Moment bounds for a ligand-centred triangle of ions of spin 3/2, 1/2 and 1/2, with an extra electron

The cluster has seven orbitals and 10 electrons, with model parameters in eV:
- ion A: orbitals d₁, d₂ and d₃ at ε = −5.6; U = 4, J = 0.6
- ions B and C: orbital d₁ at ε = 0; U = 4
- ligand L: orbitals x and y at ε = −8; U = 4, J = 0.8
Each atom has Σ εᵢnᵢ + U Σ nᵢ↑nᵢ↓, plus Kanamori's (U − 5J/2)nᵢnⱼ − 2J Sᵢ·Sⱼ + J(c†ᵢ↑c†ᵢ↓cⱼ↓cⱼ↑ + h.c.) for each pair of its orbitals. The hopping −t Σσ (c†ᵢσ cⱼσ + h.c.) has t = 0.6 for A(d₁)–L(x); t = −0.3 for B(d₁)–L(x) and C(d₁)–L(x); t = 0.52 for B(d₁)–L(y); t = −0.52 for C(d₁)–L(y).

E(S) is this finite model's lowest energy with total spin S, measured from −22.2 eV, the rounded minimum without hopping. Do high-degree operators on single atoms or bilinears between atoms give the better lower bound?

Bounds are rounded outwards (lower ones down, upper ones up). Gaps and percentages come from the printed numbers, and those marked ≤ are rounded up.

Writing n(s) for n electrons with spin s, the interacting atoms have these lowest energies at and near their fillings:
- A: 2(0) at −7.8; 2(1) at −9; 3(1/2) at −8.4; 3(3/2) at −10.2; 4(0) at −5; 4(1) at −6.2
- B and C: 0(0) at 0; 1(1/2) at 0; 2(0) at 4
- L: 2(0) at −12.8; 2(1) at −14.4; 3(1/2) at −16; 4(0) at −16

Without hopping, a lowest state has 3(3/2) on A, 1(1/2) on B, 2(0) on C and 4(0) on L, at −10.2 + 4 − 16. With it, numerical eigenvectors give E(0) ≤ −0.23500, E(1) ≤ −0.23803 and E(2) ≤ −0.26038. For certified lower bounds we minimize ⟨H⟩ over symmetric moments that make ⟨X†Y⟩ positive semidefinite for X and Y in one list for the whole cluster, in a state annihilated by Σnᵢ − 10, by the total Sᶻ − S and S⁺, and by operators that lead to an impossible sector. The list always has 1, c, c† and the bilinears within each atom.

One route adds the bilinears between atoms, which gives the D, Q and G conditions. The other makes each interacting atom's density matrix positive, and adds the spin-½ parts of its cubic operators c†cc and quintic ones c†c†ccc, with adjoints, in which just one orbital, a hopping one, appears an odd number of times. For example, with A's orbitals numbered in order, the commutator of c₁↑ with that atom's energy is −5.6c₁↑ + 4n₁↓c₁↑ + 2.2n₂↑c₁↑ + 2.8n₂↓c₁↑ − 0.6S⁻₂c₁↓ + 0.6c†₁↓c₂↓c₂↑ + 2.2n₃↑c₁↑ + 2.8n₃↓c₁↑ − 0.6S⁻₃c₁↓ + 0.6c†₁↓c₃↓c₃↑. Spin dressing adds Sᶻc↑ + S⁻c↓, with an ion's spin and another atom's hopping electron.

constraints | moments for each S | seconds | E(0) ≥ | E(1) ≥ | E(2) ≥ | gap/|E(2)|
atomic density matrices | 107, 214, 214 | 0.5 | −0.393 | −0.376 | −0.2617 | 0.51%
those + cubic | 212, 424, 424 | 2.2 | −0.3111 | −0.3025 | −0.2614 | 0.39%
those + cubic + quintic | 504, 1008, 1008 | 12 | −0.2988 | −0.2928 | −0.2614 | 0.39%
DQG | 240, 583, 583 | 1.8 | −0.23581 | −0.481 | −0.26039 | ≤0.01%
DQG + atomic density matrices | 263, 628, 628 | 5.3 | −0.23542 | −0.2662 | −0.26039 | ≤0.01%
both routes | 612, 1326, 1326 | 33 | −0.23538 | −0.2489 | −0.26039 | ≤0.01%
both + spin dressing | 948, 2063, 2063 | 74 | −0.23511 | −0.2471 | −0.26039 | ≤0.01%

For the quintet, which hopping takes down to −0.260 eV, DQG ends within 0.01 meV, while the atomic route leaves 1.02 meV. The trial states put the triplet 22.35 meV above the quintet, and the table proves at least 13.28 meV. These are some uncertified optimal moments for S = 2, each rounded on its own, where a hop is Σσ (c†c + h.c.).

mean of | first row | with cubic | DQG | last row | trial state, symmetrized
electrons in A(d₁) | 1.187 | 1.353 | 1.353 | 1.353 | 1.353
electrons in A(d₂) | 1.250 | 1.000 | 1.000 | 1.000 | 1.000
electrons in B(d₁) | 1.187 | 1.353 | 1.353 | 1.353 | 1.353
electrons in C(d₁) | 1.187 | 1.353 | 1.353 | 1.353 | 1.353
electrons in L(x) | 1.969 | 1.970 | 1.970 | 1.970 | 1.970
electrons in L(y) | 1.969 | 1.969 | 1.970 | 1.970 | 1.970
spin squared on A | 2.548 | 3.130 | 3.131 | 3.131 | 3.131
spin squared on B | 0.609 | 0.485 | 0.485 | 0.485 | 0.485
spin squared on C | 0.609 | 0.485 | 0.485 | 0.485 | 0.485
hop A(d₁)–L(x) | 0.282 | 0.281 | 0.279 | 0.279 | 0.279
hop B(d₁)–L(x) | −0.141 | −0.140 | −0.140 | −0.140 | −0.140
hop B(d₁)–L(y) | 0.244 | 0.243 | 0.242 | 0.242 | 0.242
hop C(d₁)–L(x) | −0.141 | −0.140 | −0.140 | −0.140 | −0.140
spin product of A and B | 0.447 | 0.401 | 0.402 | 0.402 | 0.402

Scaling every hopping changes the comparison as follows.

S | factor | E(S) ≤ | with cubic | gap | DQG | gap
0 | 0.25 | −0.014877 | −0.0195 | 31% | −0.014882 | ≤0.04%
0 | 0.5 | −0.059345 | −0.0786 | 32% | −0.059401 | 0.094%
0 | 2 | −0.9125 | −1.178 | 29% | −0.9225 | 1.1%
0 | 4 | −3.3844 | −3.895 | 15% | −3.4360 | 1.5%
1 | 0.25 | −0.0153 | −0.0193 | 26% | −0.288 | 1782%
1 | 0.5 | −0.0609 | −0.0767 | 26% | −0.327 | 437%
1 | 2 | −0.9076 | −1.139 | 25% | −1.094 | 21%
1 | 4 | −3.2880 | −3.730 | 13% | −3.3235 | 1.1%
2 | 0.25 | −0.016846 | −0.016853 | 0.042% | −0.016847 | ≤0.01%
2 | 0.5 | −0.066898 | −0.066985 | 0.13% | −0.066899 | ≤0.01%
2 | 2 | −0.95180 | −0.9556 | 0.40% | −0.95181 | ≤0.01%
2 | 4 | −3.04555 | −3.0483 | 0.090% | −3.04556 | ≤0.01%